Two-sided bounds on the π ionization energies of isobenzofuran

Isobenzofuran, C₈H₆O, has the SMILES c1ccc2cocc2c1, whose order numbers its heavy atoms. It is held planar, with these (y, z) in Å and their images under y → −y: C1 (0.72, −1.87), C3 (−1.44, −0.70), C4 (−0.73, 0.54), C5 (−1.10, 1.86), O6 (0, 2.65). Hydrogens lie on the outer bisectors, with C–H = 1.09 Å. Ĥ is the Coulomb Hamiltonian of 8 of its 10 valence π electrons (54 electrons in all are frozen) in 8 orbitals: π₂² π₃² π₄² π₅² of Hartree–Fock (RHF) in 6-31G, and the 4 virtual π combinations closest to the STO-3G space. Its rounded integrals define a finite-basis problem, not the continuum one. Energies are in eV, with totals counted from E(RHF) = −381.095 Eh. The Fock levels are π₂ −13.48 (16% each on C1 and C2), π₃ −10.59 (19% each on C3 and C9), π₄ −9.74 (20% each on C1 and C2), π₅ −7.31 (24% each on C5 and C7), π₆ 4.04, π₇ 7.36 (23% each on C1 and C2), π₈ 8.20 (16% each on C3 and C9) and π₉ 12.59 (19% each on C4 and C8). Percentages are uncertified weights of orbitals on atoms and, below, of vectors in excitations i → a of the RHF determinant (only the largest are listed).

ψ is the lowest of 900 ¹A₁ states (in C₂v). Bound the vertical ionization energies I₁ ≤ I₂ ≤ …, counted within each symmetry, to ²A₂ and ²B₁ states of C₈H₆O⁺ in the same orbitals, with trial spaces of up to n + 1 holes and n particles (1h, 2h1p, …) and sharp floors under higher levels. Bounds are rounded outwards. Widths are taken from the printed bounds; other table entries, intermediate steps and diagnostics use unrounded values.

As exceptions, the intervals for I + ε and comparisons between bounds come from the printed numbers. In the tables, the Ritz value θ₁ is an upper bound, and so is rounded up.

A converged Temple bound fixes ψ's energy at −2.5993. Counted from there, Ritz values θ_j are upper bounds on I_j. Let W be the Gram matrix of their residuals, with W₁₁ = σ₁². Let β_m be level m + 1, rounded down after an untimed diagonalization and proved by a Cholesky factorization, so that I_(m+1) ≥ β_m. If θ_m < β_m, the eigenvalues of the m×m matrix θ_j δ_jk − W_jk/√((β_m − θ_j)(β_m − θ_k)) are lower bounds on I₁ to I_m (Lehmann; Temple for m = 1).

²A₂ has 1176 states, beginning with 89% π₅ hole, 81% π₃ hole, 39% π₅² → π₇ and 62% π₄ π₅ → π₆, and β₁ = 10.34, β₂ = 14.02 and β₃ = 14.36. The bare π₅ hole has θ = 7.308 + 2.599, and 19% of its variance is from 2h1p terms; its largest part is 6.7% π₃ π₄ π₅ → π₇ π₈. At 3h2p, θ₁ = 7.840, θ₂ = 10.568, W₁₁ = 5.002, W₂₂ = 7.083 and |W₁₂| = 0.2713. Temple gives I₁ ≥ 7.840 − 5.002/(10.34 − 7.840) ≈ 5.83. For m = 2 the diagonal is 7.840 − 5.002/6.180 = 7.03 and 10.568 − 7.083/3.452 = 8.52, and the coupling 0.2713/√(6.180×3.452) = 0.0587, so I₁ ≥ 7.02 and I₂ ≥ 8.51.
space | size | ms | θ₁ | σ₁ | I₁ ≥ (m = 1) | I₁ ≥ (m = 2) | I₁ ≥ (m = 3) | I₂ without β₁
1h | 2 | 3 | 9.91 | 6.73 | −94.80 | −47.15 | – | [−1.12, 13.20]
2h1p | 34 | 2 | 9.28 | 5.90 | −23.29 | −6.88 | – | [1.97, 12.13]
3h2p | 206 | 4 | 7.84 | 2.24 | 5.83 | 7.02 | – | [8.51, 10.57]
4h3p | 588 | 26 | 7.77 | 1.61 | 6.76 | 7.35 | −1.71 | [9.55, 10.43]
5h4p | 970 | 110 | 7.708 | 0.335 | 7.664 | 7.689 | 7.690 | [10.304, 10.352]
6h5p | 1142 | 130 | 7.7058 | 0.194 | 7.6914 | 7.6997 | 7.7000 | [10.335, 10.349]
At 6h5p, m = 3 is 2.5 times as tight as Temple. At 4h3p, m = 3 is 9.4 times looser than Temple.

²B₁ has 1176 states, beginning with 84% π₄ hole, 66% π₅² → π₆, 63% π₂ hole and 41% π₅² → π₈, and β₁ = 11.83, β₂ = 12.64 and β₃ = 14.16. The bare π₄ hole has θ = 9.744 + 2.599, and 21% of its variance is from 2h1p terms; its largest part is 10% π₃ π₄ π₅ → π₆ π₈. At 3h2p, Temple gives I₁ ≥ 9.870 − 2.598²/(11.83 − 9.870) ≈ 6.42.
space | size | ms | θ₁ | σ₁ | I₁ ≥ (m = 1) | I₁ ≥ (m = 2) | I₁ ≥ (m = 3) | I₃ without β₂
1h | 2 | 4 | 12.35 | 7.02 | – | – | – | –
2h1p | 34 | 3 | 11.45 | 6.03 | −82.36 | – | – | ≤ 14.50
3h2p | 206 | 4 | 9.88 | 2.60 | 6.42 | −455 | −5.33 | [8.29, 13.15]
4h3p | 588 | 24 | 9.76 | 1.80 | 8.18 | 8.20 | 8.97 | [10.91, 12.74]
5h4p | 970 | 110 | 9.677 | 0.440 | 9.586 | 9.611 | 9.633 | [12.41, 12.66]
6h5p | 1142 | 170 | 9.675 | 0.236 | 9.648 | 9.655 | 9.661 | [12.610, 12.648]
At 5h4p, m = 3 is 2.1 times as tight as Temple. At 3h2p, m = 2 is 130 times looser than Temple.

The best bounds, including those from β, compare with Koopmans' theorem (ε is the Fock level, as rounded) as follows, for the distinct tabulated levels enclosed to within 2 eV:
state | largest part | I | width/I | Koopmans' −ε | I + ε
1 ²A₂ | 89% π₅ hole | [7.7000, 7.7058] | 0.075% | 7.31 | [0.3900, 0.3958]
1 ²B₁ | 84% π₄ hole | [9.661, 9.675] | 0.14% | 9.74 | [−0.079, −0.065]
2 ²A₂ | 81% π₃ hole | [10.34, 10.349] | 0.087% | 10.59 | [−0.250, −0.241]
3 ²B₁ | 63% π₂ hole | [12.64, 12.648] | 0.063% | 13.48 | [−0.840, −0.832]